11 repelling beads joined by 12 springs

Classical beads a to k move in three dimensions. Each of the springs ab, bc, bi, cd, ck, de, ef, fg, fj, gh, gi, jk has the energy r²/2, and each of the 55 pairs of beads adds 1/r, r being their distance. Springs can cross. Enclose the lowest energy E₀.

Bounds are rounded outwards (lower ones down, upper ones up), the best c down, and energies in other dimensions up. Gaps come from the printed bounds.

For any w > 0, 1/r ≥ m(w) − wr²/2 with m = (3/2)w^(1/3), and equality at w = 1/r³. Giving each pair a weight w leaves Σ m(w) plus a quadratic form in the positions, with the matrix Ω = L − L(w), where L is the springs' graph Laplacian and L(w) that of the weights. So Ω ⪰ 0 proves E₀ ≥ Σ m(w).

Equal weights. The degrees are 1, 3, 3, 2, 2, 3, 3, 1, 2, 2, 2, and det(λ − L) = λ(λ − 1)(λ − 3)(λ⁴ − 10λ³ + 32λ² − 36λ + 11)². Its lowest nonzero root, 0.4834, must cover the eigenvalue 11w of L(w), so w = 0.04394 (rounded down) and E₀ ≥ 29.11.

Paths. There are 12, 17, 19, 7 pairs at graph distances D = 1, 2, 3, 4. Try w = c/D³. By Cauchy–Schwarz a pair's r² is at most D times the sum of r² along a shortest path, so it loads each spring there by c/D², shared equally among such paths. The loads, divided by c, are
bc fg: 1 + 4/4 + 7/9 + 3/16 = 2.9653
bi gi: 1 + 3/4 + 6/9 + 3/16 = 2.6042
cd ck ef fj: 1 + 3/4 + (9/2)/9 + 1/16 = 2.3125
ab gh: 1 + 2/4 + 3/9 + 4/16 = 2.0833
de jk: 1 + 2/4 + (7/2)/9 + 2/16 = 2.0139
Loads up to 1 keep Ω ⪰ 0, so c ≈ 0.3372. The unrounded c gives m ≈ 1.0441, 0.5220, 0.3480, 0.2610 and E₀ ≥ 29.84. Testing Ω directly allows c = 0.4702, for 33.33.

Free weights. E is convex in the Gram matrix of the beads, so its minimum in 10 dimensions is easy to find, and its unrounded distances give the best w, here rounded down.
pairs | D | r | w | m
ab gh | 1 | 1.275 | 0.482 | 1.1761
bc fg | 1 | 1.567 | 0.259 | 0.9561
bi gi | 1 | 1.457 | 0.323 | 1.0292
cd ck ef fj | 1 | 1.387 | 0.374 | 1.0807
de jk | 1 | 1.281 | 0.475 | 1.1704
ac fh | 2 | 2.588 | 0.0576 | 0.5793
ai hi | 2 | 2.419 | 0.0706 | 0.6200
bd bk eg gj | 2 | 2.613 | 0.056 | 0.5739
bg | 2 | 2.746 | 0.0482 | 0.5459
ce cj df fk | 2 | 2.258 | 0.0868 | 0.6641
ci fi | 2 | 2.396 | 0.0727 | 0.6260
dk ej | 2 | 2.028 | 0.119 | 0.7378
ad ak eh hj | 3 | 3.661 | 0.0203 | 0.4092
ag bh | 3 | 3.852 | 0.0175 | 0.3894
be bj dg gk | 3 | 3.217 | 0.03 | 0.4661
bf cg | 3 | 3.044 | 0.0354 | 0.4925
cf | 3 | 2.479 | 0.0656 | 0.6050
di ei ij ik | 3 | 3.030 | 0.0359 | 0.4948
dj ek | 3 | 2.399 | 0.0724 | 0.6252
ae aj dh hk | 4 | 4.424 | 0.0115 | 0.3386
af ch | 4 | 4.315 | 0.0124 | 0.3472
ah | 4 | 4.810 | 0.00898 | 0.3118
Ω has the diagonal 0.287, 1.663, 1.576, 0.719, 0.719, 1.576, 1.663, 0.287, 0.924, 0.719, 0.719, and exact elimination finds only the positive pivots 0.287, 0.729, 1.01, 0.407, 0.174, 0.152, 0.229, 0.07, 0.002, 0.006. So E₀ ≥ 35.070. Weights of 14 digits (<0.01 s) give 35.089158, and with the best of 150 descents in 3D,
35.089158 ≤ E₀ ≤ 35.089159.

Relative to the upper bound, the gap is 17% with equal weights, 15% with paths, 5.0% with the best c and under 0.0001% with free weights. The relaxed optimum spans 3 dimensions (numerically), with Σx² = 20.1, 17.6, 4.11 along its principal axes. The best energies found in 1D (48.2348) and in 2D (36.3024) obey the same bound.